Barta's bound for the Heisenberg model on a 12-site fragment of the simple cubic lattice

For 12 spins 1/2, H = Σ Sᵢ·Sⱼ over 17 bonds: 1–2, 1–6, 2–3, 2–7, 3–9, 4–5, 4–6, 5–7, 5–10, 6–7, 6–8, 6–11, 7–9, 7–12, 8–9, 10–12, 11–12. Bound the lowest energy E with total Sᶻ = 1, and the step from E to the lowest energy with Sᶻ = 2.

Bounds are rounded outwards (lower ones down, upper ones up) unless marked “about”. Errors and the step's range come from the printed bounds.

Rotating the sublattice {2,5,6,9,12} by π about z (Marshall) makes every exchange element −1/2, so E ≥ min Hψ/ψ for any ψ > 0 on the 792 configurations with 5 spins down. By Lieb–Mattis the ground state has spin (7 − 5)/2 = 1, so E is its energy. If a counts antiparallel bonds, ψ = 1 has Hψ/ψ = 4.25 − a. As a is at most 17 and averages 17×2×5×7/(12×11) = 595/66, −12.75 ≤ E ≤ −4.765.

Take ψ = tᵃ with t = 1.26. Exchanging an antiparallel bond's spins adds −½t^(the change in a) to the diagonal energy. The worst configuration at each a:
a | configurations | down spins of the worst | Hψ/ψ
17 | 1 | {2,5,6,9,12} | −4.25 − ½(8t⁻³ + 4t⁻⁵ + 4t⁻⁶ + t⁻⁸) ≥ −7.458
14 | 8 | {2,5,6,9,11} | −2.75 − ½(t³ + t⁻¹ + 8t⁻³ + 4t⁻⁴) ≥ −6.941
13 | 19 | {2,4,6,9,10} | −2.25 − ½(2t + 2t⁻¹ + 3t⁻² + 6t⁻³) ≥ −6.749
12 | 44 | {2,6,7,9,10} | −1.75 − ½(2t² + 8t⁻¹ + 2t⁻³) ≥ −7.013
11 | 82 | {2,5,6,7,9} | −1.25 − ½(t⁶ + t + 6t⁻¹ + 3t⁻³) ≥ −7.012
10 | 144 | {2,5,7,9,11} | −0.75 − ½(t⁴ + t² + 5t + 3t⁻¹) ≥ −7.145
9 | 183 | {2,5,7,9,12} | −0.25 − ½(t⁸ + 4t + 4t⁻¹) ≥ −7.534
8 | 142 | {2,4,5,7,9} | 0.25 − ½(2t⁴ + 2t³ + 2t + 2t⁻¹) ≥ −6.325
7 | 106 | {1,4,6,8,10} | 0.75 − ½(t⁶ + 3t³ + 2t + t⁻¹) ≥ −5.909
6 | 56 | {2,3,5,7,9} | 1.25 − ½(t⁶ + t⁴ + 2t³ + 2t) ≥ −5.272
5 | 5 | {1,4,6,8,11} | 1.75 − ½(t⁸ + 4t³) ≥ −5.428
4 | 2 | {1,2,3,8,9} | 2.25 − ½(2t⁴ + 2t³) ≥ −2.271
So E ≥ −7.534. Raising t worsens the row a = 9, and lowering it a = 17. Numerically, those values of a hold 5.3% and 27% of the true state's weight.

For comparison, H is the sum of the stars of 3 and 5 bonds around {2,5,6,9,12}, with the minima −(3 + 2)/4 and −(5 + 2)/4, so E ≥ −4×1.25 − 1.75 = −6.75.

The eigenvector certifies −6.34062 ≤ E ≤ −6.34061. Barta's and Rayleigh's bounds, each optimized, with parameters counted after symmetry and errors relative to that upper end:
  tᵃ (1 parameter): −7.483 (18%) and −5.961 (6.0%)
  a factor per bond and site (9 parameters): −6.691 (5.5%) and −6.211 (2.0%)
  + pairs at distance 2 (16 parameters): −6.589 (3.9%) and −6.274 (1.1%)
  + all pairs (18 parameters): −6.569 (3.6%) and −6.290 (0.80%)
Rayleigh's best t is about 1.402, and at its unrounded value Barta's bound is about −11.9.

With 4 spins down, such functions give [−5.532, −5.274]. So by them alone the step lies between −5.532 + 6.29 = 0.758 and −5.274 + 6.569 = 1.295. That sector's eigenvector certifies [−5.29920, −5.29919], and the two eigenvectors narrow the difference to [1.04141, 1.04143].